Spectral gap of a quantum graph with ten vertices and 18 wires

The wires are AB, AH, BJ, DH, EG, FG, FH of length 1; AC, AD, DG, EI, GI of length 2; BC, BH, CE, DF, EJ, IJ of length 4. The Hamiltonian is −d²/dx², with ψ continuous and outgoing slopes that add up to zero at each vertex, so λ₁ = 0. Bound the gap λ₂. Does deleting a wire raise it or lower it?

Bounds are rounded outwards (lower ones down, upper ones up). Percentages and ratios come from the printed bounds.

No single cut disconnects the graph, so rearrangement compares it with a ring of the same length 41: λ₂ ≥ 4π²/1681 ≥ 0.0234.

From above, take ψ linear on each wire, with A = −6, B = −4, C = −7, D = −5, E = 8, F = −2, G = 4, H = −5, I = 12, J = 4.

wire | ℓ | ∫ψ′² | ∫ψ | ∫ψ²
AB | 1 | 4 | −5 | 76/3
AC | 2 | 1/2 | −13 | 254/3
AD | 2 | 1/2 | −11 | 182/3
AH | 1 | 1 | −11/2 | 91/3
BC | 4 | 9/4 | −22 | 124
BH | 4 | 1/4 | −18 | 244/3
BJ | 1 | 64 | 0 | 16/3
CE | 4 | 225/4 | 2 | 76
DF | 4 | 9/4 | −14 | 52
DG | 2 | 81/2 | −1 | 14
DH | 1 | 0 | −5 | 25
EG | 1 | 16 | 6 | 112/3
EI | 2 | 8 | 20 | 608/3
EJ | 4 | 4 | 24 | 448/3
FG | 1 | 36 | 1 | 4
FH | 1 | 9 | −7/2 | 13
GI | 2 | 32 | 16 | 416/3
IJ | 4 | 16 | 32 | 832/3
all | 41 | 585/2 | 3 | 1401

With its mean removed, λ₂ ≤ (585/2)/(1401 − 3²/41) = 7995/38288 ≤ 0.2089.

On all such functions, ∫ψ′² − 0.18∫ψ² has the diagonal (2.64, 1.9, 0.4, 1.71, 1.34, 1.89, 2.64, 2.83, 0.77, 0.96) and the off-diagonals −1.03 for ℓ = 1, −0.56 for ℓ = 2 and −0.37 for ℓ = 4. Of its pivots 2.64, 1.50, 0.050, 0.723, −4.56, 1.83, 2.78, 4.83, 0.277, 0.614, one is negative, so these functions' gap exceeds 0.18. The rest of a general ψ vanishes at the vertices, adds its energy without a cross term, and costs at least π²/16. By Cauchy–Schwarz, 1/λ₂ ≤ 1/0.18 + 16/π², so λ₂ ≥ 0.1393. Dividing the wires into equal elements, the same two arguments give:

length | nodes | lower | upper | width/upper | time
1 | 33 | 0.1753 | 0.1785 | 1.8% | 3 ms
1/2 | 74 | 0.17575 | 0.17655 | 0.45% | 6 ms
1/4 | 156 | 0.17586 | 0.17606 | 0.11% | 20 ms
1/8 | 320 | 0.175888 | 0.175938 | 0.028% | 80 ms

On a wire of length ℓ, a solution of energy k² is fixed by its end values, which allows an exact count. The number of levels below k² is Σ⌊kℓ/π⌋ plus the number of negative Gaussian pivots of the vertex matrix with diagonal Σ cot kℓ and off-diagonals −1/sin kℓ.

Here every kℓ is below π, so only the pivots count.

k | pivots, A to J | count
0.4194 | 6.28, 3.31, −0.312, 4.47, 5.52, 4.13, 3.53, 4.26, 0.217, 0.00021 | 1
0.41941 | 6.28, 3.31, −0.312, 4.46, 5.52, 4.12, 3.53, 4.26, 0.217, −0.0013 | 2

The count alone gives 0.1758963 ≤ λ₂ ≤ 0.1759048, and its lower bound is 7.5 times the first one.

Deleting a wire removes both a connection and some length. The same count is repeated for each wire.

deleted | trial ψ at its vertices | new λ₂ ≥ | new λ₂ ≤ | change of midpoint
CE | −7, 8 | 0.14291 | 0.14292 | −19%
DG | −5, 4 | 0.14768 | 0.14769 | −16%
BJ | −4, 4 | 0.076969 | 0.076970 | −56%
GI | 4, 12 | 0.14853 | 0.14854 | −16%
IJ | 12, 4 | 0.17860 | 0.17861 | +1.5%
FG | −2, 4 | 0.12401 | 0.12402 | −29%
EG | 8, 4 | 0.12505 | 0.12506 | −29%
EI | 8, 12 | 0.18086 | 0.18087 | +2.8%
EJ | 8, 4 | 0.18376 | 0.18377 | +4.5%
BC | −4, −7 | 0.17963 | 0.17964 | +2.1%
DF | −5, −2 | 0.17779 | 0.17780 | +1.1%
FH | −2, −5 | 0.15099 | 0.15100 | −14%
AB | −6, −4 | 0.14355 | 0.14356 | −18%
AC | −6, −7 | 0.13898 | 0.13899 | −21%
AD | −6, −5 | 0.16922 | 0.16923 | −3.8%
AH | −6, −5 | 0.15763 | 0.15764 | −10%
BH | −4, −5 | 0.18097 | 0.18098 | +2.9%
DH | −5, −5 | 0.17663 | 0.17664 | +0.42%

Among these, the largest rise is 4.5%, for EJ, and the largest fall is 56%, for BJ.